A local average in the repulsive lattice gas on a three-dimensional net with coordination 3 and 5

The infinite net has sites A, B, C and D in each cell (x,y,z). The bonds are A–C, A–C(−1,0,0), A–C(0,0,−1), B–C, B–C(0,−1,0), B–D, B–D(−1,0,0), B–D(0,0,−1) and their translates, where a bare letter means cell 0. Each site holds n = 0 or 1 particles. The Boltzmann weight has a factor (1/3)^(nᵢnⱼ) for each bond and (1/3)^nᵢ for each site. Bound ⟨nᵢ⟩ on site A, averaged over the lattice's symmetries, in any periodic Gibbs state.

Bounds are rounded outwards (lower ones down, upper ones up), and the gaps between them come from the printed numbers.

Averaging over lattice symmetries keeps a state Gibbs. In a Gibbs state any finite set of free sites has Boltzmann probabilities given its boundary (the Dobrushin–Lanford–Ruelle equations), but the boundary's distribution is unknown. So any quantity's average lies between its least and greatest conditional mean, and terms that average to zero by symmetry may be added to it first. The tables give these conditional means, with one boundary state for each distinct row of means, and in each ⟨X⟩ is the wanted average.

Let site 0 = A be free, with the boundary 1 = C, 2 = C(−1,0,0), 3 = C(0,0,−1). Take X = n₀.
boundary | odds 0:1 | X
000 | 3:1 | 1/4
001 | 9:1 | 1/10
011 | 27:1 | 1/28
111 | 81:1 | 1/82
X is least at 111, so ⟨X⟩ ≥ 1/82. X is greatest at 000, so ⟨X⟩ ≤ 1/4.

Let sites 0 = C(−1,0,0) and 1 = A be free, with the boundary 2 = A(−1,0,0), 3 = A(−1,0,1), 4 = B(−1,0,0), 5 = B(−1,1,0), 6 = C, 7 = C(0,0,−1). Take X = n₁, Y = n₀, V = (n₆ + n₇)/2 and W = (n₄ + n₅ + n₆ + n₇)/4. By symmetry ⟨Y⟩ = ⟨V⟩ and ⟨Y⟩ = ⟨W⟩.
boundary | odds 00:01:10:11 | X | Y | V | W | X − (1/3)(Y − V) + (3/26)(Y − W) | X − (2/9)(Y − V) + (1/22)(Y − W)
000000 | 27:9:9:1 | 5/23 | 5/23 | 0 | 0 | 305/1794 | 0.179
000001 | 81:9:27:1 | 5/59 | 14/59 | 1/2 | 1/4 | 0.171 | 0.143
000011 | 243:9:81:1 | 5/167 | 41/167 | 1 | 1/2 | 0.252 | 0.186
000100 | 81:27:9:1 | 14/59 | 5/59 | 0 | 1/4 | 0.190 | 0.211
000101 | 243:27:27:1 | 14/149 | 14/149 | 1/2 | 1/2 | 0.182 | 0.166
000111 | 729:27:81:1 | 14/419 | 41/419 | 1 | 3/4 | 0.259 | 0.204
001100 | 243:81:9:1 | 41/167 | 5/167 | 0 | 1/2 | 0.181 | 0.217
001101 | 729:81:27:1 | 41/419 | 14/419 | 1/2 | 3/4 | 0.171 | 0.169
001111 | 2187:81:81:1 | 41/1175 | 41/1175 | 1 | 1 | 0.245 | 0.205
010000 | 81:27:9:1 | 14/59 | 5/59 | 0 | 0 | 0.219 | 0.222
010001 | 243:27:27:1 | 14/149 | 14/149 | 1/2 | 1/4 | 0.211 | 0.177
010011 | 729:27:81:1 | 14/419 | 41/419 | 1 | 1/2 | 0.288 | 0.216
010100 | 243:81:9:1 | 41/167 | 5/167 | 0 | 1/4 | 0.210 | 0.229
010101 | 729:81:27:1 | 41/419 | 14/419 | 1/2 | 1/2 | 0.200 | 0.180
010111 | 2187:81:81:1 | 41/1175 | 41/1175 | 1 | 3/4 | 0.274 | 0.217
011100 | 729:243:9:1 | 122/491 | 5/491 | 0 | 1/2 | 0.189 | 0.224
011101 | 2187:243:27:1 | 0.099 | 14/1229 | 1/2 | 3/4 | 0.177 | 0.174
011111 | 6561:243:81:1 | 0.0354 | 41/3443 | 1 | 1 | 0.251 | 0.210
110000 | 243:81:9:1 | 41/167 | 5/167 | 0 | 0 | 0.239 | 0.24022
110001 | 729:81:27:1 | 41/419 | 14/419 | 1/2 | 1/4 | 0.228 | 0.192
110011 | 2187:81:81:1 | 41/1175 | 41/1175 | 1 | 1/2 | 0.303 | 0.228
110100 | 729:243:9:1 | 122/491 | 5/491 | 0 | 1/4 | 0.217 | 0.235
110101 | 2187:243:27:1 | 0.0993 | 14/1229 | 1/2 | 1/2 | 0.206 | 0.186
110111 | 6561:243:81:1 | 0.0354 | 41/3443 | 1 | 3/4 | 0.280 | 0.221
111100 | 2187:729:9:1 | 0.249 | 5/1463 | 0 | 1/2 | 0.191 | 0.226
111101 | 6561:729:27:1 | 0.100 | 14/3659 | 1/2 | 3/4 | 0.179 | 0.176
111111 | 19683:729:81:1 | 0.036 | 0.004 | 1 | 1 | 0.253 | 0.212
X − (1/3)(Y − V) + (3/26)(Y − W) is least at 000000, so ⟨X⟩ ≥ 305/1794. X − (2/9)(Y − V) + (1/22)(Y − W) is greatest at 110000, so ⟨X⟩ ≤ 0.2403.

Using every such identity gives a linear program for the boundary states' probabilities. Each row below adds one set of free sites, which replaces any that it contains. Gaps are relative to |⟨nᵢ⟩|, which is 0.190 at the last row's midpoint.
region added | unknowns | ⟨nᵢ⟩ ≥ | ⟨nᵢ⟩ ≤ | gap | time
each single site | 16 | 0.182 | 0.212 | 16% | 0.01 s
C(−1,0,0), A | 30 | 0.1850 | 0.1927 | 4.1% | 0.01 s
C(0,−1,0), B | 76 | 0.1878 | 0.1925 | 2.5% | 0.03 s
C(0,0,−1), A(1,0,−1), A | 106 | 0.1894 | 0.1919 | 1.3% | 0.04 s
C(0,0,−1), C(−1,0,0), A | 282 | 0.1898 | 0.1917 | 1.0% | 0.1 s
A, C, A(1,0,0), A(0,0,1) | 270 | 0.1898 | 0.1917 | 1.0% | 0.1 s
A(1,0,−1), C(1,0,−1), A, C, A(1,0,0) | 446 | 0.1899 | 0.1914 | 0.79% | 0.5 s
A(1,0,−1), C(1,0,−1), A, C, A(1,0,0), A(0,0,1) | 1,326 | 0.18996 | 0.19085 | 0.47% | 10 s
A(1,0,−1), C(1,0,−1), A(2,0,−1), A, C, A(1,0,0), A(0,0,1) | 1,390 | 0.18998 | 0.19085 | 0.46% | 11 s

In row 6, the range is [0.0716, 0.2490] from one region and its own symmetries alone, [0.1851, 0.1952] with identities between single sites and [0.1897, 0.1917] with those between pairs. The largest shifts, in total variation, that each neighbour alone can cause in a site's distribution sum to as much as 5×3/20 = 0.750, so Dobrushin's criterion proves the Gibbs state unique. With the weight (1/3)^(nᵢnⱼ) changed to w^(nᵢnⱼ), row 6 gives [0.1789, 0.1836] at w = 1/8, [0.1825, 0.1860] at w = 1/5, [0.2004, 0.2011] at w = 1/2 and [0.2133, 0.2135] at w = 2/3.